Density-matrix bounds for H₂SiCH⁻ as it twists about Si–C, (6e, 6o)

The model geometry is planar Cs, with these bond lengths in Å: Si–C 1.72; C–H1 1.11; Si–H2 1.51; Si–H3 1.54. Angles: H2–Si–C 120°, H3–Si–C 136°, H1–C–Si 112°. Dihedral: H2–Si–C–H1 180°. From there the two halves turn rigidly about Si–C, until the dihedral H1–C–Si–H2 is θ = 180°, 160°, 140°, 125°, 110°, 100° and 90°. At each point H is the Coulomb Hamiltonian of 6 electrons in the 6 natural orbitals of a singlet CASSCF/cc-pVDZ solution, with 9 inner orbitals kept full. This finite model is defined by its integrals in double precision, and its lower bounds say nothing about the continuum.

Orbitals at 180° (main atomic weights):
1: σ(Si–H2); H2 1s 58%, Si 3p 23%
2: σ(Si–C); C 2p 62%, Si 3p 20%
3: π(Si–C); Si 3p 58%, C 2p 41%
4: π*(Si–C); C 2p 57%, Si 3p 42%
5: σ*(Si–C, Si–H3); Si 3s 37%, C 2p 29%
6: σ*(Si–H2); Si 3p 47%, H2 1s 36%

E(θ) is H's lowest singlet eigenvalue, in millihartree (mEh) from −328.399 hartree. The correlation energy will mean its depth below the restricted Hartree–Fock solution of H that is reached from Φ, the closed-shell determinant of these orbitals with most weight in that state. How do the lower bounds hold up along this path, and do MP2 or coupled cluster fall below them?

Energy bounds are rounded outwards (lower ones down, upper ones up), and MP2, CCSD and CCSD(T) energies towards E. The bounds' gaps, and the percentages that follow, come from the printed numbers.

⟨H⟩ is linear in the one- and two-electron density matrices (the moments), so its minimum under conditions that every state obeys is a lower bound, here certified in interval arithmetic. The minimizing moments are called the optimum. With annihilators a, occupations n = a†a and their total N, ⟨B†B⟩ ≥ 0 for any linear combination B of monomials aa (D), a†a† (Q) or a†a (G). For aaa (T1) or a†aa (T2), the three-electron terms cancel in ⟨B†B + BB†⟩ ≥ 0. The moments are spin-invariant, and obey the sum rules ⟨X(N − 6)⟩ = ⟨XS_z⟩ = 0 for X = 1 or a†a.

Full CI gives the trial state Ψ, which is numerically exact, so the gaps below are the lower bounds' own slack.
θ | natural occupations | weight of Φ | correlation energy | E ≤
180° | 1.98 1.96 1.90 0.10 0.04 0.02 | 0.92 | 67.2 | −68.222
160° | 1.98 1.96 1.90 0.10 0.04 0.02 | 0.92 | 68.4 | −64.526
140° | 1.98 1.96 1.88 0.12 0.05 0.02 | 0.91 | 71.9 | −53.900
125° | 1.98 1.95 1.86 0.14 0.05 0.02 | 0.90 | 76.0 | −42.322
110° | 1.98 1.95 1.84 0.16 0.05 0.02 | 0.89 | 81.0 | −29.186
100° | 1.98 1.95 1.83 0.17 0.05 0.02 | 0.88 | 84.0 | −20.849
90° | 1.98 1.95 1.83 0.17 0.05 0.02 | 0.88 | 84.6 | −14.571

Lower bounds, with each gap as a share of the correlation energy:
θ | DQ | DQG | DQG+T1 | DQG+T1+T2
180° | −204.3 (202%) | −72.81 (6.8%) | −69.455 (1.8%) | −68.459 (0.35%)
160° | −202.0 (201%) | −69.20 (6.8%) | −65.785 (1.8%) | −64.768 (0.35%)
140° | −195.2 (197%) | −58.76 (6.8%) | −55.236 (1.9%) | −54.156 (0.36%)
125° | −187.8 (191%) | −47.35 (6.6%) | −43.723 (1.8%) | −42.592 (0.36%)
110° | −180.0 (186%) | −34.33 (6.4%) | −30.619 (1.8%) | −29.478 (0.36%)
100° | −175.3 (184%) | −25.95 (6.1%) | −22.256 (1.7%) | −21.159 (0.37%)
90° | −170.1 (184%) | −19.48 (5.8%) | −15.889 (1.6%) | −14.884 (0.37%)
mean seconds | 0.05 | 0.09 | 0.2 | 1.1

Next is the DQG optimum, uncertified. An eigenvalue is the least value of a condition's mean square over B with coefficients of norm 1 (– if above −10⁻⁵).
θ | DQG gap | largest difference from Ψ's occupations | T1 eigenvalue | T2 eigenvalue | gap closed by T1
180° | 4.588 | 0.0095 | −0.0075 | −0.012 | 73%
160° | 4.674 | 0.0095 | −0.0077 | −0.012 | 73%
140° | 4.86 | 0.010 | −0.0085 | −0.013 | 73%
125° | 5.028 | 0.011 | −0.0090 | −0.014 | 72%
110° | 5.144 | 0.012 | −0.0083 | −0.013 | 72%
100° | 5.101 | 0.013 | −0.0078 | −0.012 | 72%
90° | 4.909 | 0.013 | −0.0078 | −0.012 | 73%

At 180°, Ψ has the leading weights |222000⟩ 0.922, |220200⟩ 0.036, |211110⟩ 0.019 (digits are occupations of that point's natural orbitals, in order). The DQG optimum violates T1, for example on orbitals 2 [σ(Si–C)], 3 [π(Si–C)], 4 [π*(Si–C)] and 5 [σ*(Si–C, Si–H3)]. Take B₁ = a₄↓a₄↑a₂↑ and B₂ = a₅↑a₄↑a₃↓ (braces are anticommutators).
rounded mean of | Ψ | DQG
{B₁†, B₁} = n₂↑n₄↑n₄↓ + (1−n₂↑)(1−n₄↑)(1−n₄↓) = 1 − n₂↑ − n₄↑ − n₄↓ + n₂↑n₄↑ + n₂↑n₄↓ + n₄↑n₄↓ | 0.0450 | 0.0482
{B₂†, B₂} = n₃↓n₄↑n₅↑ + (1−n₃↓)(1−n₄↑)(1−n₅↑) | 0.0043 | 0.0018
{B₁†, B₂} = [n₄↑ + (1−n₄↑)]a†₂↑a†₄↓a₅↑a₃↓ = a†₂↑a†₄↓a₅↑a₃↓ | −0.0123 | −0.0150
In the last column the cross term's size exceeds the Cauchy–Schwarz limit √(0.0482×0.0018) = 0.0093. For B = B₁ + 3B₂, ⟨B†B + BB†⟩ = 0.0482 + 9×0.0018 − 6×0.0150 = −0.0256, against 0.0099 in Ψ. Alone, this 2×2 block gives E ≥ −72.69, closing 2.6% of the gap.

That optimum also violates T2, for example on orbitals 2 [σ(Si–C)], 4 [π*(Si–C)] and 5 [σ*(Si–C, Si–H3)]. Take B₁ = a†₅↓a₄↑a₂↑ and B₂ = a†₄↓a₅↑a₂↑.
rounded mean of | Ψ | DQG
{B₁†, B₁} = n₂↑n₄↑(1−n₅↓) + (1−n₂↑)(1−n₄↑)n₅↓ = n₅↓ + n₂↑n₄↑ − n₂↑n₅↓ − n₄↑n₅↓ | 0.0446 | 0.0447
{B₂†, B₂} = n₂↑(1−n₄↓)n₅↑ + (1−n₂↑)n₄↓(1−n₅↑) | 0.0034 | 0.0006
{B₁†, B₂} = −[n₂↑ + (1−n₂↑)]a†₄↑a†₄↓a₅↓a₅↑ = −a†₄↑a†₄↓a₅↓a₅↑ | −0.0084 | −0.0107
In the last column the cross term's size exceeds the Cauchy–Schwarz limit √(0.0447×0.0006) = 0.0052. For B = B₁ + 3B₂, ⟨B†B + BB†⟩ = 0.0447 + 9×0.0006 − 6×0.0107 = −0.0141, against 0.0248 in Ψ. Alone, this 2×2 block gives E ≥ −72.78, closing 0.7% of the gap.

At 110°, where the DQG gap is largest in mEh, Ψ has the leading weights |222000⟩ 0.890, |220200⟩ 0.063, |211110⟩ 0.021. The DQG optimum violates T1, for example on orbitals 2 [mixed], 3 [π(Si–C)], 4 [π*(Si–C)] and 5 [σ*(Si–C, Si–H3)]. Take B₁ = a₄↓a₄↑a₂↑ and B₂ = a₅↑a₄↑a₃↓.
rounded mean of | Ψ | DQG
{B₁†, B₁} = n₂↑n₄↑n₄↓ + (1−n₂↑)(1−n₄↑)(1−n₄↓) = 1 − n₂↑ − n₄↑ − n₄↓ + n₂↑n₄↑ + n₂↑n₄↓ + n₄↑n₄↓ | 0.074 | 0.081
{B₂†, B₂} = n₃↓n₄↑n₅↑ + (1−n₃↓)(1−n₄↑)(1−n₅↑) | 0.003 | −0.001
{B₁†, B₂} = [n₄↑ + (1−n₄↑)]a†₂↑a†₄↓a₅↑a₃↓ = a†₂↑a†₄↓a₅↑a₃↓ | 0.012 | 0.015
The last column's −0.001 for B₂ is already impossible, and the cross term makes it worse. For B = B₁ − 4B₂, ⟨B†B + BB†⟩ = 0.081 − 16×0.001 − 8×0.015 = −0.055, against 0.026 in Ψ. Alone, this 2×2 block gives E ≥ −34.15, closing 3.5% of the gap.

That optimum also violates T2, for example on orbitals 2 [mixed], 3 [π(Si–C)], 4 [π*(Si–C)] and 5 [σ*(Si–C, Si–H3)]. Take B₁ = a†₅↓a₄↓a₄↑ and B₂ = a†₂↓a₄↓a₃↑.
rounded mean of | Ψ | DQG
{B₁†, B₁} = n₄↑n₄↓(1−n₅↓) + (1−n₄↑)(1−n₄↓)n₅↓ = n₅↓ + n₄↑n₄↓ − n₄↑n₅↓ − n₄↓n₅↓ | 0.0762 | 0.0789
{B₂†, B₂} = (1−n₂↓)n₃↑n₄↓ + n₂↓(1−n₃↑)(1−n₄↓) | 0.0044 | 0.0001
{B₁†, B₂} = [n₄↓ + (1−n₄↓)]a†₂↓a†₄↑a₅↓a₃↑ = a†₂↓a†₄↑a₅↓a₃↑ | 0.0118 | 0.0148
In the last column the cross term's size exceeds the Cauchy–Schwarz limit √(0.0789×0.0001) = 0.0028. For B = B₁ − 4B₂, ⟨B†B + BB†⟩ = 0.0789 + 16×0.0001 − 8×0.0148 = −0.0379, against 0.0522 in Ψ. Alone, this 2×2 block gives E ≥ −34.28, closing 1.0% of the gap.

At 90°, Ψ has the leading weights |222000⟩ 0.883, |220200⟩ 0.069, |211110⟩ 0.020. The DQG optimum violates T2, for example on orbitals 2, 3 [π(Si–C)] and 5 [mixed]. Take B₁ = a†₅↓a₅↑a₂↑ and B₂ = a†₃↓a₃↑a₂↑.
rounded mean of | Ψ | DQG
{B₁†, B₁} = n₂↑n₅↑(1−n₅↓) + (1−n₂↑)(1−n₅↑)n₅↓ = n₅↓ + n₂↑n₅↑ − n₂↑n₅↓ − n₅↑n₅↓ | 0.0052 | 0.0034
{B₂†, B₂} = n₂↑n₃↑(1−n₃↓) + (1−n₂↑)(1−n₃↑)n₃↓ | 0.0028 | −0.0004
{B₁†, B₂} = [n₂↑ + (1−n₂↑)]a†₃↓a†₅↑a₅↓a₃↑ = a†₃↓a†₅↑a₅↓a₃↑ | 0.0032 | 0.0044
The last column's −0.0004 for B₂ is already impossible, and the cross term makes it worse. For B = B₁ − B₂, ⟨B†B + BB†⟩ = 0.0034 − 0.0004 − 2×0.0044 = −0.0058, against 0.0016 in Ψ. Alone, this 2×2 block, the better of two tried, gives E ≥ −19.36, closing 2.4% of the gap.

MP2, CCSD (iterated from the CISD amplitudes) and CCSD(T) are floating-point values for the same H, on the restricted Hartree–Fock solution that Φ relaxes to.
θ | HOMO–LUMO gap (hartree) | MP2 | CCSD | CCSD(T)
180° | 0.44 | −48.8 | −67.44 | −67.78
160° | 0.44 | −44.7 | −63.75 | −64.08
140° | 0.43 | −32.8 | −53.15 | −53.42
125° | 0.41 | −20.0 | −41.60 | −41.81
110° | 0.40 | −5.5 | −28.52 | −28.63
100° | 0.39 | 3.3 | −20.19 | −20.26
90° | 0.40 | 9.6 | −13.81 | −13.99
All the values shown lie above the upper bounds, and so above E.

One point's lower bound and another's upper bound enclose E(90°) − E(180°), which the trial energies put at 53.651.
conditions | at least | at most | width over that
DQG | −19.48 − (−68.222) = 48.742 | −14.571 − (−72.81) = 58.239 | 18%
DQG+T1 | −15.889 − (−68.222) = 52.333 | −14.571 − (−69.455) = 54.884 | 4.8%
DQG+T1+T2 | −14.884 − (−68.222) = 53.338 | −14.571 − (−68.459) = 53.888 | 1.0%
DQG+T1 proves that 180° is the lowest of these points in this orbital space, whereas DQG cannot rule out 160°.